A four-state model of the dipole moment μ_z of phenylborane, bounded by hand

Phenylborane, C₆H₇B, is the planar ring C(BH₂)–CH–CH–CH–CH–CH, numbered 1 to 6 in that order, with B7 on C1. The ring atoms lie on a circle in the yz plane, with z pointing from its centre to C1 and numbers increasing from +z towards +y, and outside bonds are radial (120° angles within substituents). Its bonds, and their symmetric copies, are C1–C2 = 1.41, C2–C3 = 1.40, C3–C4 = 1.40, C1–B7 = 1.54, B–H = 1.19 and C–H = 1.09 Å. Take the Coulomb Hamiltonian Ĥ of 6 π electrons (42 more are frozen) in 7 orbitals: π₁² π₂² π₃² of Hartree–Fock (RHF) in cc-pVDZ, and the 4 virtual π combinations closest to the STO-3G space. A is the dipole moment μ_z, Σqz over all charges q, about the centre of nuclear charge (in D).

Keep only the RHF determinant Φ and the normalized parts π₃² → π₅² of ĤΦ, π₂ → π₄ of AΦ and π₂ π₃ → π₄ π₅ of ĤΦ. In that order, rounding defines a finite model. With rows separated by semicolons, the energy above Φ's, in 0.01 Eh, is
H = [0, 8, 0, 7; 8, 67, 0, 0; 0, 0, 33, 1; 7, 0, 1, 70],
and A = −1.429 + 0.1B, with
B = [0, 0, 57, 0; 0, −4, 0, 0; 57, 0, −59, 31; 0, 0, 31, −61].
Enclose ⟨B⟩ in the lowest eigenvector ψ of H, whose eigenvalue is E₀. Bounds are rounded outwards.

The bounds on s² and 2sΔ, and the second proof's energy U, are rounded up before they are used. Widths and the percentage come from the printed numbers.

Without its first row and column, H has Gershgorin discs that start at 67, 33 − 1 = 32 and 70 − 1 = 69. By interlacing, its second eigenvalue is at least β = 32. The discs of B give −147 ≤ B ≤ 57. A trial vector with mean energy U and variance σ² is within an angle of ψ whose sine s obeys s² ≤ σ²/(σ² + (β − U)²). If B has mean b and variance Δ² in it, splitting ψ along and across it gives b − 2sΔ − s²(b + 147) ≤ ⟨B⟩ ≤ b + 2sΔ + s²(57 − b).

Φ itself has U = b = 0, σ² = 8² + 7² = 113 and Δ² = 57² = 3249. So s² ≤ 113/(113 + 32²) ≈ 0.0994, 2sΔ ≤ 36.0, and ⟨B⟩ lies in [−51, 42].

First-order perturbation theory gives (1, −8/67, 0/33, −7/70), and 20 times that rounds to v = (20, −2, 0, −2). Then v·v = 408, Hv = (−30, 26, −2, 0) and Bv = (0, 8, 1078, 122), so U = −652/408 ≈ −1.59804, σ² = 1580/408 − U² ≈ 1.3188, b = −260/408 ≈ −0.637 and Δ² = 1177032/408 − b² ≈ 2884. So s² ≤ 1.3188/(1.3188 + 33.598²) ≈ 0.00117, 2sΔ ≤ 3.68, and ⟨B⟩ lies in [−4.5, 3.2].

Correcting each entry but the first by its residual over H_ii − U gives (20, −2 − 22.8/68.6, 2/34.6, −2 + 3.2/71.6), and 5 times that rounds to v = (100, −12, 0, −10). Then v·v = 10244, Hv = (−166, −4, −10, 0) and Bv = (0, 48, 5390, 610), so U = −16552/10244 ≈ −1.6157751, σ² = 27672/10244 − U² ≈ 0.090559, b = −6676/10244 ≈ −0.652 and Δ² = 29426504/10244 − b² ≈ 2872. So s² ≤ 0.090559/(0.090559 + 33.616²) ≈ 8.02×10⁻⁵, 2sΔ ≤ 0.960, and ⟨B⟩ lies in [−1.7, 0.4].

A second proof needs no gap. If H + λB − L is positive, its mean in ψ gives λ⟨B⟩ ≥ L − E₀ ≥ L − U, with U = −1.6157 from the last v. Each L is just under the lowest eigenvalue of H + λB, found numerically, at the best of 12 round λ of each sign. For λ = 0.005 and L = −1.621 that matrix is [1.621, 8, 0.285, 7; 8, 68.601, 0, 0; 0.285, 0, 34.326, 1.155; 7, 0, 1.155, 71.316]. Eliminating from the last row up, exactly but shown rounded, leaves [0.93392, 8, 0.17163; 8, 68.601, 0; 0.17163, 0, 34.30729], then [0.93306, 8; 8, 68.601], and finally 0.93306 − 8²/68.601 ≈ 0.0001. All pivots are positive, so ⟨B⟩ ≥ (−1.621 + 1.6157)/0.005 = −1.06.

For λ = −0.005 and L = −1.6177 that matrix is [1.6177, 8, −0.285, 7; 8, 68.6377, 0, 0; −0.285, 0, 34.9127, 0.845; 7, 0, 0.845, 71.9227]. Eliminating from the last row up, exactly but shown rounded, leaves [0.93641, 8, −0.36724; 8, 68.6377, 0; −0.36724, 0, 34.90277], then [0.93255, 8; 8, 68.6377], and finally 0.93255 − 8²/68.6377 ≈ 0.0001. All pivots are positive, so ⟨B⟩ ≤ (−1.6177 + 1.6157)/(−0.005) = 0.4.

The second proof's interval is 1.4 times narrower than the first proof's best. Together they put ⟨B⟩ in [−1.06, 0.4], and this model's ⟨A⟩ in [−1.535, −1.389] D. Diagonalization (uncertified) gives E₀ = −1.6172, a second eigenvalue of 33.0 against β = 32, and ⟨B⟩ = −0.326, of whose size the width is 448%. With all ¹A₁ states of these orbitals, ⟨A⟩ would be −1.33; the bounds cover neither the truncation nor the rounding.